Beyond T2 with three-electron density matrices: cis-diazene (HNNH) with N1–N2 at 2.5 Å, (8e, 8o)

The model geometry is planar C2v, with these bond lengths in Å: N1–N2 1.23; N1–H1, N2–H2 1.04. Angle: H1–N1–N2 113°. Dihedral: H1–N1–N2–H2 0°. From there N1–N2 is set to 2.5 Å, the pieces moving rigidly. H is the Coulomb Hamiltonian of 8 electrons in the 8 natural orbitals of a ¹A₁ CASSCF/cc-pVDZ solution, with 4 inner orbitals (2 a₁, 2 b₂) kept full. This finite model is defined by its integrals in double precision, and its lower bounds say nothing about the continuum.

Orbitals (C2v labels; main atomic weights):
1 (a₁): σ(N–H); N 2p 56%, H 1s 37%
2 (b₂): mixed; N 2p 56%, H 1s 39%
3 (a₁): σ(N1–N2); N 2p 100%
4 (b₁): π(N1–N2); N 2p 100%
5 (a₂): π*(N1–N2); N 2p 100%
6 (b₂): σ*(N1–N2); N 2p 99%
7 (a₁): σ*(N–H); H 1s 57%, N 2p 29%
8 (b₂): σ*(N–H); H 1s 57%, N 2p 32%

The determinant Φ with occupations |22220000⟩ lies at −109.5171 hartree. E is H's lowest singlet eigenvalue, in millihartree (mEh) from there, and −E will be called the correlation energy. How much of the gap that the two-electron conditions leave do the four three-electron conditions close, and which of them matter?

Energy bounds are rounded outwards (lower ones down, upper ones up). The gaps and percentages that follow come from the printed numbers, except the last sentence's shares, which are rounded to add up to 100%.

⟨H⟩ is linear in the one- and two-electron density matrices (the moments), so its minimum under conditions that every state obeys is a lower bound, here certified in interval arithmetic. The minimizing moments are called the optimum. With annihilators a, occupations n = a†a and their total N, ⟨B†B⟩ ≥ 0 for any linear combination B of monomials aa (D), a†a† (Q) or a†a (G). For aaa (T1) or a†aa (T2), the three-electron terms cancel in ⟨B†B + BB†⟩ ≥ 0. The moments are spin-invariant, and obey the sum rules ⟨X(N − 8)⟩ = ⟨XS_z⟩ = 0 for X = 1 or a†a.

Full CI (480 ¹A₁ functions) gives a state Ψ with the leading weights |22220000⟩ 0.316, |22202000⟩ 0.234, |22111100⟩ 0.186, |22020200⟩ 0.125, |22002200⟩ 0.107, |11220011⟩ 0.0035. With such a weight, Φ may lie well above the Hartree–Fock determinant, which would make relative gaps look smaller. Ψ proves E ≤ −447.9891 and is numerically exact, so a lower bound's gap to that is its own slack. With two-electron moments alone:
conditions | E ≥ | gap | gap over −E | seconds
DQG | −459.34 | 11.3509 | 2.5% | 0.1
DQG+T1 | −449.886 | 1.8969 | 0.42% | 0.3
DQG+T1+T2 | −448.406 | 0.4169 | 0.093% | 1.7

T1 and T2 each ask only that a sum of two squares be positive. With three-electron moments as further unknowns, each square can be held positive alone: ⟨B†B⟩ ≥ 0 for B of type aaa (D3) and a†a†a† (Q3), which add up to T1, and a†aa (E3) and a†a†a (F3), which add up to T2. The sum rules, now also with X = a†a†aa, tie the 56 electron triples to the 28 pairs. The unknowns grow from 334 to 4,418, and the new conditions are matrices of these sizes, by spatial symmetry.
operators | a₁ | a₂ | b₁ | b₂
D3, Q3, spin 1/2 | 47 | 37 | 37 | 47
D3, Q3, spin 3/2 | 13 | 15 | 15 | 13
E3, F3, spin 1/2 | 144 | 112 | 112 | 144
E3, F3, spin 3/2 | 60 | 52 | 52 | 60

Each line below adds some of them to DQG+T1+T2. An eigenvalue is the least value of a condition's mean square over B with coefficients of norm 1, and the last column has those below −10⁻⁵ of the conditions left out, at the optimum found. That optimum is uncertified. Its three-electron moments do not enter ⟨H⟩ and need not be unique, so one violated inequality can sometimes be mended at no cost, even where the whole condition cannot.
added | E ≥ | gap over −E | share of the DQG+T1+T2 gap closed | seconds | eigenvalues
D3 and Q3 | −448.405 | 0.093% | 0.2% | 48 | E3 −0.015, F3 −0.015
E3 | −448.1037 | 0.026% | 73% | 49 | D3 −0.00006, Q3 −0.0028, F3 −0.0029
F3 | −448.0963 | 0.024% | 74% | 51 | D3 −0.0014, Q3 −0.00002, E3 −0.0017
E3 and F3 | −448.0422 | 0.012% | 87% | 59 | –
all four | −448.0419 | 0.012% | 87% | 62 | –

With D3 and Q3, the optimum violates E3, for example on orbitals 1 [σ(N–H)], 3 [σ(N1–N2)], 5 [π*(N1–N2)] and 6 [σ*(N1–N2)]. Take B₁ = a†₁↓a₆↑a₅↑ and B₂ = a†₅↓a₆↑a₃↑.
rounded mean of | Ψ | optimum
B₁†B₁ = (1−n₁↓)n₅↑n₆↑ = n₅↑n₆↑ − n₁↓n₅↑n₆↑ | 0.0018 | −0.0004
B₂†B₂ = n₃↑(1−n₅↓)n₆↑ | 0.0009 | −0.0008
B₁†B₂ = n₆↑a†₅↑a†₅↓a₃↑a₁↓ | 0.0000 | −0.0029
The last column's −0.0008 for B₂ is already impossible, and the cross term makes it worse. For B = B₁ + B₂, ⟨B†B⟩ = −0.0004 − 0.0008 − 2×0.0029 = −0.0070, against 0.0027 in Ψ. T2 lets this pass, because the optimum's ⟨BB†⟩ is about 0.35, which makes up for it. Imposing this 2×2 block alone gains next to nothing.

With E3, the optimum violates F3, for example on orbitals 2 [mixed], 3 [σ(N1–N2)], 5 [π*(N1–N2)] and 6 [σ*(N1–N2)]. Take B₁ = a†₆↑a†₆↓a₅↓, B₂ = a†₃↑a†₃↓a₅↓ and B₃ = a†₂↑a†₂↓a₅↓.
rounded mean of | Ψ | optimum
B₁†B₁ = n₅↓(1−n₆↑)(1−n₆↓) = n₅↓ − n₅↓n₆↑ − n₅↓n₆↓ + n₅↓n₆↑n₆↓ | 0.24109 | 0.24032
B₂†B₂ = (1−n₃↑)(1−n₃↓)n₅↓ | 0.11032 | 0.10975
B₃†B₃ = (1−n₂↑)(1−n₂↓)n₅↓ | 0.00268 | 0.00222
B₁†B₂ = n₅↓a†₃↑a†₃↓a₆↓a₆↑ | −0.16302 | −0.16223
B₁†B₃ = n₅↓a†₂↑a†₂↓a₆↓a₆↑ | −0.00161 | −0.00336
B₂†B₃ = n₅↓a†₂↑a†₂↓a₃↓a₃↑ | 0.00111 | 0.00050
For B = 2B₁ + 3B₂ + 2B₃, the last column gives ⟨B†B⟩ = 4×0.24032 + 9×0.10975 + 4×0.00222 − 12×0.16223 − 8×0.00336 + 12×0.00050 = −0.00973, against 0.01216 in Ψ. T2 lets this pass, because the optimum's ⟨BB†⟩ is about 3.2, which makes up for it. Imposing this 3×3 block alone gains next to nothing.

With F3, the optimum violates E3, for example on orbitals 3 [σ(N1–N2)], 5 [π*(N1–N2)], 6 [σ*(N1–N2)] and 7 [σ*(N–H)]. Take B₁ = a†₅↓a₃↓a₃↑, B₂ = a†₅↓a₆↓a₆↑ and B₃ = a†₅↓a₇↓a₇↑.
rounded mean of | Ψ | optimum
B₁†B₁ = n₃↑n₃↓(1−n₅↓) = n₃↑n₃↓ − n₃↑n₃↓n₅↓ | 0.32471 | 0.32614
B₂†B₂ = (1−n₅↓)n₆↑n₆↓ | 0.12845 | 0.12860
B₃†B₃ = (1−n₅↓)n₇↑n₇↓ | 0.00315 | 0.00292
B₁†B₂ = (1−n₅↓)a†₃↑a†₃↓a₆↓a₆↑ | −0.20410 | −0.20470
B₁†B₃ = (1−n₅↓)a†₃↑a†₃↓a₇↓a₇↑ | −0.00061 | 0.00062
B₂†B₃ = (1−n₅↓)a†₆↑a†₆↓a₇↓a₇↑ | 0.00051 | 0.00075
For B = 5B₁ + 8B₂ − 3B₃, the last column gives ⟨B†B⟩ = 25×0.32614 + 64×0.12860 + 9×0.00292 − 80×0.20470 − 30×0.00062 − 48×0.00075 = −0.02042, against 0.03272 in Ψ. T2 lets this pass, because the optimum's ⟨BB†⟩ is about 9.1, which makes up for it. Imposing this 3×3 block alone gains next to nothing.

The optima can be compared with Ψ. In this selection, n with no arrow counts both spins, and S is an orbital's spin.
rounded mean of | Ψ | all four | DQG+T1+T2 | DQG
n₁ | 1.973 | 1.972 | 1.972 | 1.968
n₂ | 1.972 | 1.972 | 1.972 | 1.968
n₃ | 1.327 | 1.327 | 1.332 | 1.391
n₄ | 1.102 | 1.104 | 1.113 | 1.115
n₅ | 0.898 | 0.896 | 0.887 | 0.886
n₆ | 0.673 | 0.673 | 0.668 | 0.609
n₇, n₈ | 0.028 | 0.028 | 0.028 | 0.032
a†₅↑a†₅↓a₄↓a₄↑ | −0.399 | −0.399 | −0.398 | −0.484
a†₆↑a†₆↓a₃↓a₃↑ | −0.367 | −0.367 | −0.367 | −0.442
a†₇↑a†₇↓a₂↓a₂↑ | −0.054 | −0.054 | −0.054 | −0.057
S₃·S₄ | −0.103 | −0.103 | −0.105 | −0.017
S₄·S₆ | −0.087 | −0.087 | −0.084 | −0.010

So −448.0419 ≤ E ≤ −447.9891. The three-electron conditions divide the gap by about 0.4169/0.0528 = 7.9, for 36 times the run time. What is left is the sum of the certificate's squares in Ψ. In the one found, before rounding, F3 holds 50%, E3 holds 49% and the others 1%.